The best order of 8 unequal ions on a ring

8 classical particles move on a circle of radius 1: 4 of kind A (charge q = 2), 2 of kind B (charge q = 3), 1 of kind C (charge q = 6) and 1 of kind D (charge q = 9). A pair at chord distance r adds qq′/r. Find the order in the ground state, and enclose its energy E₀.

Bounds, including the cost of other orders, are rounded outwards (lower ones down, upper ones up), and the closest rival's energy down and its slack up. Percentages come from the printed bounds.

Clusters first. Each pair is best off diametrically opposite, which gives AA 6 × 2, AB 8 × 3, AC 4 × 6, AD 4 × 9, BB 1 × 4.5, BC 2 × 9, BD 2 × 13.5, CD 1 × 27. So E₀ ≥ 172.5. The sum of a triple's three such pair energies has the minimum (certified as below) AAA 6.928 (×4), AAB 9.206 (×12), AAC 15.816 (×6), AAD 22.265 (×6), ABB 12.079 (×4), ABC 20.409 (×8), ABD 28.524 (×8), ACD 46.755 (×4), BBC 25.733 (×1), BBD 35.587 (×1), BCD 56.052 (×2). Each pair lies in 6 triples, and dividing the total by 6 gives E₀ ≥ 194.48. The 70 clusters of 4, divided by 15, give 211.93. The 56 clusters of 5, divided by 20, give 226.77.

In a fixed cyclic order a pair's angle θ stays between 0 and 2π, and with r = 2 sin(θ/2) its energy has a second derivative of at least (1/8)qq′. Under shifts δ with Σqδ = 0, the pairs' Taylor terms ½ × (1/8)qq′(δ − δ′)² add up to (29/16)Σqδ², as Σq = 29. So trial angles with net torques G (per radian) bound their whole order by E ≥ E_trial − Σ (4/29)G²/q. Take ABACABAD at 0, 37.4, 74.3, 122.2, 170.1, 206.9, 244.4, 302.2 degrees. For each later particle, a row gives the distance, the pair energy and the torque on that particle, each calculated from the angles.
A₁ | 0.641, 9.357076, 13.8221 | 1.208, 3.311786, 2.1855 | 1.751, 6.853504, 1.8917 | 1.993, 2.007487, 0.0869 | 1.945, 3.084601, −0.3689 | 1.692, 2.363527, −0.7442 | 0.967, 18.622653, −16.8674
B₂ | 0.633, 9.479363, 14.2066 | 1.349, 13.347128, 7.3085 | 1.832, 3.275063, 0.7171 | 1.992, 4.518957, 0.2076 | 1.945, 3.085246, −0.3704 | 1.477, 18.281403, −8.3466
A₃ | 0.812, 14.780536, 16.6379 | 1.484, 2.695506, 1.2178 | 1.831, 3.276316, 0.7191 | 1.993, 2.007487, 0.0869 | 1.828, 9.847904, −2.1871
C₄ | 0.812, 14.780536, 16.6379 | 1.347, 13.359901, 7.3283 | 1.751, 6.853504, 1.8917 | 2, 27, 0
A₅ | 0.631, 9.504227, 14.2854 | 1.208, 3.311786, 2.1855 | 1.828, 9.847904, 2.1871
B₆ | 0.643, 9.333017, 13.7471 | 1.478, 18.266854, 8.3254
A₇ | 0.967, 18.622653, 16.8674
particle | G | slack
A₁ | −0.0057 | 2.2×10⁻⁶
B₂ | 0.0993 | 0.00045
A₃ | −0.0825 | 0.00047
C₄ | −0.0198 | 9.0×10⁻⁶
A₅ | 0.0017 | 2.0×10⁻⁷
B₆ | 0.099 | 0.00045
A₇ | −0.0708 | 0.00035
D₈ | −0.0212 | 6.9×10⁻⁶
The rows' pair energies sum to 45.600634 + 51.98716 + 32.607749 + 61.993941 + 22.663917 + 27.599871 + 18.622653. The minimum for ABACABAD is therefore in [261.0741, 261.0760].

trial for ABACABAD | lower | upper | gap/E₀
equal spacing | 209 | 266 | 22%
equilibrium rounded to 5° | 255.4 | 261.5 | 2.3%
equilibrium rounded to 1° | 261.017 | 261.080 | 0.024%
equilibrium rounded to 0.1° | 261.0741 | 261.0760 | 0.00073%
Measured from the final upper bound, the cluster bounds leave 34%, 26%, 19% and 13%.

The closest rival, AACABBAD, taken at 0, 33, 81.3, 129.1, 165.7, 207, 244.4, 302.2, has the torques 0.015, 0.052, −0.052, 0.027, 0.026, 0.014, 0.004, −0.087, so it can't go below its energy less its slack, 261.1156 − 0.0005 = 261.1151. Certifying all 54 orders (up to rotation and reflection) at their equilibria, in interval arithmetic, took 0.1 s. The table has the lowest 14 and the highest two.
rank | order | spacings, each to the nearest degree | E, at least
1 | ABACABAD | 37, 37, 48, 48, 37, 37, 58, 58 | 261.07580
2 | AACABBAD | 33, 48, 48, 37, 41, 37, 58, 58 | 261.1156
3 | AABCABAD | 32, 37, 54, 48, 37, 37, 58, 57 | 261.1688
4 | AAACBBAD | 32, 32, 48, 54, 42, 38, 58, 57 | 261.206
5 | AACBABAD | 33, 48, 54, 36, 36, 37, 58, 58 | 261.218
6 | AABBCAAD | 32, 36, 42, 54, 48, 33, 58, 57 | 261.222
7 | AABACBAD | 32, 36, 36, 48, 54, 38, 58, 57 | 261.233
8 | AABCBAAD | 32, 37, 54, 54, 37, 32, 57, 57 | 261.264
9 | AABADABC | 31, 36, 37, 58, 58, 38, 54, 47 | 261.264
10 | AABDABAC | 32, 37, 64, 58, 37, 37, 48, 48 | 261.280
11 | AACABABD | 33, 48, 48, 36, 36, 37, 64, 58 | 261.305
12 | AAACABBD | 32, 32, 48, 48, 37, 42, 64, 57 | 261.307
13 | AABACABD | 32, 36, 36, 48, 48, 38, 64, 57 | 261.311
14 | AABADBAC | 31, 36, 37, 58, 64, 38, 48, 47 | 261.344
53 | AAAABBDC | 31, 30, 30, 35, 42, 64, 80, 48 | 262.58
54 | AAAABCDB | 30, 30, 30, 36, 54, 80, 64, 36 | 262.71
The first equilibrium's energy is at most 261.07581. So 261.07580 ≤ E₀ ≤ 261.07581, and the ground state is ABACABAD. Any inequivalent order costs at least 0.039 more, about 0.015% of E₀.